Which solvable potential comes closest to an ion with a frozen exponential core?

In the continuum in three dimensions, H = −½∇² + V(r) in atomic units, with V(r) = −2/r − 2(1/r + 6)e^(−12r). With n radial nodes, bound the levels (n = 0, ℓ = 0), (n = 0, ℓ = 1), (n = 1, ℓ = 0) and (n = 0, ℓ = 2) by pointwise comparison with solvable potentials. Errors, in brackets, are relative to the binding energy.

Bounds are rounded outwards (lower ones down, upper ones up). Errors and the gap come from the printed numbers.

Let U be V plus the centrifugal term. If U − W ≥ c everywhere, min–max puts each level above c plus W's level, and U − W ≤ c puts it below. Each c is proved in interval arithmetic, for rounded parameters. Only some of the forms tried are listed. On each side the last is the best, leaving aside any that barely improves on a simpler one. Errors are measured from the middle of the node count's interval.

For n = 0, ℓ = 0, U = −2/r − 2(1/r + 6)e^(−12r), and a validated node count gives −2.674 < E < −2.673.
- The Kratzer form, W = ½[s(s − 1)/r² − b/r], has the level ½[−b²/(2n + 2s)²]. With s = 0.79 and b = 4.27: W = −0.08295/r² − 2.135/r and U − W ≥ 0, tightest at r ≈ 0.10 and ∞. Adding ½[−(4.27/1.58)²] ≈ −3.652 gives E ≥ −3.66 (37%).
- The Eckart form, W = ½[s(s − 1)α²/sinh²(αr) − bα coth(αr)], has the level ½[−b²/(2n + 2s)² − α²(n + s)²] if b > 2α(n + s)². With α = 2.1, s = 0.93 and b = 6.08: W = −0.1435455/sinh²(2.1r) − 6.384 coth(2.1r) and U − W ≥ 4.203, tightest at r ≈ 0.076 and 0.56. Adding ½[−(6.08/1.86)² − 1.953²] ≈ −7.250 gives E ≥ −3.05 (14%).
- The oscillator form, W = ½[s(s − 1)/r² + b²r²], has the level ½[b(4n + 2s + 1)]. With s = 1 and b = 1.18: W = 0.6962r² and U − W ≤ −2.658, tightest at r ≈ 1.1. Adding ½[1.18·3] ≈ 1.770 gives E ≤ −0.88 (67%).
- Coulomb, with s = 1 and b = 4.35: W = −2.175/r and U − W ≤ 0.315, tightest at r ≈ 0.46. Adding ½[−(4.35/2)²] ≈ −2.365 gives E ≤ −2.05 (23%).
- From above, the search found no gain from moving s away from 1 in the Coulomb and oscillator forms.
The gap is 37%. This is how far the two best curves lie from U:
r | 0.097 | 0.24 | 0.5 | 0.92 | 1.5
probability inside r | 2% | 15% | 50% | 85% | 98%
Eckart, below | 0.18 | 0.56 | 0.01 | 0.29 | 0.87
Coulomb, above | 8.70 | 0.73 | 0.005 | 0.13 | 0.20

For n = 0, ℓ = 1, U = −2/r − 2(1/r + 6)e^(−12r) + 1/r², and a validated node count gives −0.50119 < E < −0.50118.
- Kratzer, with s = 1.92 and b = 3.76: W = 0.8832/r² − 1.88/r and U − W ≥ −0.03083, tightest at r ≈ 1.9. Adding ½[−(3.76/3.84)²] ≈ −0.47938 gives E ≥ −0.5103 (1.8%).
- Oscillator, with s = 2 and b = 0.257: W = 1/r² + 0.0330245r² and U − W ≤ −0.9624, tightest at r ≈ 3.1. Adding ½[0.257·5] ≈ 0.6425 gives E ≤ −0.319 (36%).
- Coulomb, with s = 2 and b = 4: W = 1/r² − 2/r and U − W ≤ 0, tightest at r = ∞. Adding ½[−(4/4)²] ≈ −0.50000 gives E ≤ −0.5000 (0.24%).

For n = 1, ℓ = 0, U = −2/r − 2(1/r + 6)e^(−12r), and a validated node count gives −0.5694 < E < −0.5693.
- Kratzer, with s = 0.7 and b = 3.88: W = −0.105/r² − 1.94/r and U − W ≥ −0.0086, tightest at r ≈ 0.13 and 3.5. Adding ½[−(3.88/3.4)²] ≈ −0.6511 gives E ≥ −0.660 (16%).
- Eckart, with α = 0.26, s = 0.8 and b = 4.37: W = −0.005408/sinh²(0.26r) − 0.5681 coth(0.26r) and U − W ≥ 0.2044, tightest at r ≈ 0.10 and 2.3. Adding ½[−(4.37/3.6)² − 0.468²] ≈ −0.8463 gives E ≥ −0.642 (13%).
- Coulomb, with s = 1 and b = 4: W = −2/r and U − W ≤ 0, tightest at r = ∞. Adding ½[−(4/4)²] ≈ −0.5000 gives E ≤ −0.500 (12%).

For n = 0, ℓ = 2, U = −2/r − 2(1/r + 6)e^(−12r) + 3/r², and a validated node count gives −0.22222388 < E < −0.22222387.
- Kratzer, with s = 2.95 and b = 3.89: W = 2.87625/r² − 1.945/r and U − W ≥ −0.00612, tightest at r ≈ 4.5. Adding ½[−(3.89/5.9)²] ≈ −0.21735 gives E ≥ −0.2235 (0.57%).
- Oscillator, with s = 3 and b = 0.0914: W = 3/r² + 0.00417698r² and U − W ≤ −0.4831, tightest at r ≈ 6.2. Adding ½[0.0914·7] ≈ 0.3199 gives E ≤ −0.163 (27%).
- Coulomb, with s = 3 and b = 4: W = 3/r² − 2/r and U − W ≤ 0, tightest at r = ∞. Adding ½[−(4/6)²] ≈ −0.22222222 gives E ≤ −0.2222222 (0.00075%).

By these comparisons, the step from (n = 1, ℓ = 0) up to (n = 0, ℓ = 1) is between −0.02 and 0.15, which leaves their order open.